Bounds on the addition energy of an 11-site piece of the square lattice in the Hubbard model

The sites, with one orbital each, lie on a square grid:

 1   2   3
 4   5   6   7   8
             9  10  11

The 13 nearest-neighbour bonds are 1–2–3, 4–5–6–7–8, 9–10–11, 1–4, 2–5, 3–6, 7–9 and 8–10. The Hamiltonian is H = −t Σ hᵢⱼ + U Σ nᵢ↑nᵢ↓, where hᵢⱼ = Σσ (c†ᵢσ cⱼσ + h.c.) hops along a bond. Here t = 1 and U = 6, so energies are in units of t.

E(N) is the lowest energy of this finite lattice model with N electrons and any spin. We bound Δ = E(10) + E(8) − 2E(9).

Bounds are rounded outwards (lower ones down, upper ones up). Differences and percentages come from the printed numbers.

The one-electron levels are ±2.546, ±2.136, ±1.187, ±0.662, ±0.331 and 0, so nine free electrons leave an open shell, with one in the orbital at −0.331. Site by site, the frontier orbital is (0.41, 0.36, 0.19, −0.23, −0.49, −0.30, 0.19, 0.18, 0.18, −0.13, −0.41) at −0.331.

energy | N = 8 | N = 9 | N = 10 | second difference
free electrons | −13.062 | −13.393 | −13.724 | 0.000
least interaction energy | 0 | 0 | 0 | 0
best determinant found (upper bounds) | −6.706 | −5.847 | −5.011 | −0.023
Lanczos vector (upper bounds) | −8.292 | −7.352 | −6.306 | 0.106

The Lanczos vectors have spins 0, 1/2 and 1. To prove Δ > 0, lower bounds on E(8) and E(10) must add up to more than 2×(−7.352) = −14.704. For each N we minimize ⟨H⟩ over moments for which ⟨A†B⟩ is a positive semidefinite matrix and ⟨A†(Σnᵢ − N)⟩ = 0, averaging over the symmetry (8↔9), and verify the dual solution in interval arithmetic. For N = 9 every multiplet has a member with total Sᶻ = ½, so that is fixed too. Rung 0 draws A and B from 1, cᵢσ, nᵢ, nᵢ↑nᵢ↓, cᵢ↑cᵢ↓ and the spins Sᵢ, and each later rung adds a family, all together with adjoints, spin-rotated images and i ↔ j.

rung | added | most moments | seconds | E(8) ≥ | E(9) ≥ | E(10) ≥ | Δ ≥ | Δ ≤
0 | – | 625 | 0.3 | −13.063 | −13.393 | −13.724 | −12.083 | 12.188
1 | nᵢ↓cᵢ↑ on the 11 sites | 899 | 0.5 | −10.087 | −9.460 | −8.292 | −3.675 | 4.322
2 | Sᶻᵢcⱼ↑ + S⁻ᵢcⱼ↓ on the 13 bonds | 2096 | 4.7 | −9.135 | −8.402 | −7.352 | −1.783 | 2.206
3 | Sᶻᵢcₖ↑ + S⁻ᵢcₖ↓ on the 14 pairs i, k two bonds apart | 4249 | 29 | −8.895 | −8.101 | −7.003 | −1.194 | 1.604
4 | Sᵢ×Sⱼ on the 13 bonds | 4423 | 31 | −8.895 | −8.101 | −7.003 | −1.194 | 1.604

No rung decides the sign of Δ, which the trial states put at 0.106. The last brackets on the three energies are 0.603, 0.749 and 0.697 wide, which makes that on Δ 2.798 wide, or 2640% of the trial states' |Δ|.

Rung 2 gives these bounds when it is told less about the sector.

rung 2 with | E(8) ≥ | E(9) ≥ | E(10) ≥ | Δ ≥ | Δ ≤
no condition on Sᶻ | −9.135 | −8.424 | −7.352 | −1.783 | 2.250
only ⟨Σnᵢ⟩ = N | −9.135 | −8.424 | −7.352 | −1.783 | 2.250

These are some of the last rung's uncertified moments, with the symmetry-averaged trial states' in brackets.

moment | N = 8 | N = 9 | N = 10
⟨n₁⟩ | 0.734 (0.783) | 0.819 (0.807) | 0.914 (0.922)
⟨n₂⟩ | 0.693 (0.671) | 0.793 (0.746) | 0.907 (0.917)
⟨n₃⟩ | 0.753 (0.745) | 0.821 (0.790) | 0.904 (0.931)
⟨n₄⟩ | 0.734 (0.777) | 0.811 (0.813) | 0.917 (0.961)
⟨n₅⟩ | 0.674 (0.615) | 0.786 (0.640) | 0.906 (0.909)
⟨n₆⟩ | 0.741 (0.759) | 0.790 (0.778) | 0.866 (0.809)
⟨n₇⟩ | 0.718 (0.747) | 0.795 (0.804) | 0.877 (0.823)
Σ⟨nᵢ↑nᵢ↓⟩ | 0.264 (0.329) | 0.350 (0.418) | 0.469 (0.519)

Around other electron numbers, rung 2 gives:

N | E(N) ≥ | E(N) ≤ | Δ ≥ | trial Δ | Δ ≤
5 | −9.103 | −8.843 | – | – | –
6 | −9.535 | −9.131 | −0.330 | 0.441 | 1.249
7 | −9.489 | −8.978 | −0.714 | 0.533 | 1.555
8 | −9.135 | −8.292 | −1.307 | 0.254 | 1.940
9 | −8.402 | −7.352 | −1.783 | 0.106 | 2.206
10 | −7.352 | −6.306 | −1.251 | 0.331 | 2.423
11 | −5.461 | −4.929 | 1.154 | 3.246 | 4.310
12 | −1.352 | −0.306 | −1.251 | 0.331 | 2.423
13 | 3.598 | 4.648 | – | – | –